Lower bounds from smaller clusters, for charges (+3, −1, −1, −1) of masses (10, 1.5, 1, 1) in a plane

Four point charges move in a continuous plane, with H = Σ pᵢ²/2mᵢ + Σᵢ<ⱼ qᵢqⱼ/rᵢⱼ and ħ = 1. Particles 1 to 4 have charges +3, −1, −1, −1 and masses 10, 1.5, 1, 1. E is the bottom of the spectrum, at zero total momentum, with identical particles symmetric in space. Labels such as 12 name groups of particles. Bound E by splitting H.

Bounds are rounded outwards (lower ones down, upper ones up). Gaps, and percentages of them, come from the printed numbers.

If H is split into pieces, E is at least the sum of their ground energies. An attraction −g/r with kinetic energy νk²/2, where the momentum k is conjugate to the separation, has the ground energy −2g²/ν. An isolated pair has ν = 1/mᵢ + 1/mⱼ:
attracting pairs | g | ν | energy alone
12 | 3 | 23/30 | −23.48
13, 14 | 3 | 1.1 | −16.36

Drop the repulsions (23, 24, 34) and divide each particle's kinetic energy equally among its attractions. Rounded down, the pairs get ν₁₂ = 0.7; ν₁₃ = ν₁₄ = 31/30, so E ≥ −2[9/0.7 + 2 × 9/(31/30)] ≥ −60.56. Better, particle 1 gives all to 12. Then ν₁₂ = 23/30; ν₁₃ = ν₁₄ = 1, and E ≥ −2[9/(23/30) + 2 × 9/1] ≥ −59.48.

At zero total momentum p₁ can be eliminated, and any combination Σcₙpₙ with cⱼ − cᵢ = 1 (and c₁ = 0) is conjugate to the separation of i and j. A semidefinite program picks
k₁₂ = p₂ + 0.076p₃ + 0.076p₄, ν₁₂ = 0.763
k₁₃ = 0.037p₂ + p₃ + 0.044p₄, ν₁₃ = 1.092
k₁₄ = 0.037p₂ + 0.044p₃ + p₄, ν₁₄ = 1.092
To three decimals, Σνk² is 0.766p₂² + 1.099p₃² + 1.099p₄² + 0.2p₂·p₃ + 0.2p₂·p₄ + 0.201p₃·p₄, and twice the kinetic energy is 0.767p₂² + 1.1p₃² + 1.1p₄² + 0.2p₂·p₃ + 0.2p₂·p₄ + 0.2p₃·p₄. Unrounded, the latter minus the former is positive semidefinite. So E ≥ −2[9/0.763 + 2 × 9/1.092] ≥ −56.56.

A triple can also keep part of a repulsion. Each takes a positive part of the kinetic form, which fixes its three ν (rounded here, with their shares of the isolated values; the rest of each is spent in triples that lack that pair). Its energy is at least inf (hφ)/φ for its Hamiltonian h and any φ > 0 (Barta). Here log φ is a polynomial of 255 terms in compactified distances, and Bernstein expansions verify the infimum. With optimized shares:
123 (and likewise 124): potential −1.5/r₁₂ − 1.62/r₁₃ + 1/r₂₃, with ν₁₂ = 0.3833 (50%), ν₁₃ = 0.5677 (52%), ν₂₃ = 0.7569 (45%). Its pair 12 alone would have −11.74, and the triple is above −14.592.
134: potential −1.38/r₁₃ − 1.38/r₁₄ + 1/r₃₄, with ν₁₃ = 0.5323 (48%), ν₁₄ = 0.5323 (48%), ν₃₄ = 0.8504 (43%). Its pair 13 alone would have −7.155, and the triple is above −9.328.
So E ≥ −2 × 14.592 − 9.328 ≥ −38.52.

From above, 200 correlated Gaussians give E ≤ −37.82, in ball arithmetic. Relative to that energy:
pieces | E ≥ | gap | seconds
pairs, equal shares | −60.56 | 60% | –
pairs, tuned shares | −59.48 | 57% | –
pairs, mixed momenta | −56.56 | 50% | 0.02
triples | −38.52 | 1.9% | 67
Thus −38.52 ≤ E ≤ −37.82, from the row for triples. Triples close 96% of the gap that pairs leave.

The rest is uncertified. The triples' own trial energies add up to −38.21, so up to about 44% of their gap comes from bounding them, and the rest from the splitting. With the repulsions dropped, the best triples would give about −56.4. In the Gaussian state the repulsion is 10.9 (23, 24) and 4.17 (34), or 80% of the pairs' gap of 18.74. Each triple's mean in that state exceeds its bound. The last column is the loss, relative to |E|, of the best splitting without that triple and its copies.
triple | mean | excess, over all copies | loss without it
123 (×2) | −14.349 | 0.486 | 32%
134 | −9.124 | 0.204 | 12%

The relaxations' optimal ⟨1/r⟩, beside the Gaussian state's:
pairs | coupling | pairs' optimum | triples' optimum | Gaussians
12 | −3 | 15.7 | 14 | 14.1
13, 14 | −3 | 11.0 | 8.1 | 8.09
23, 24 | +1 | dropped | 5.2 | 5.46
34 | +1 | dropped | 3.9 | 4.17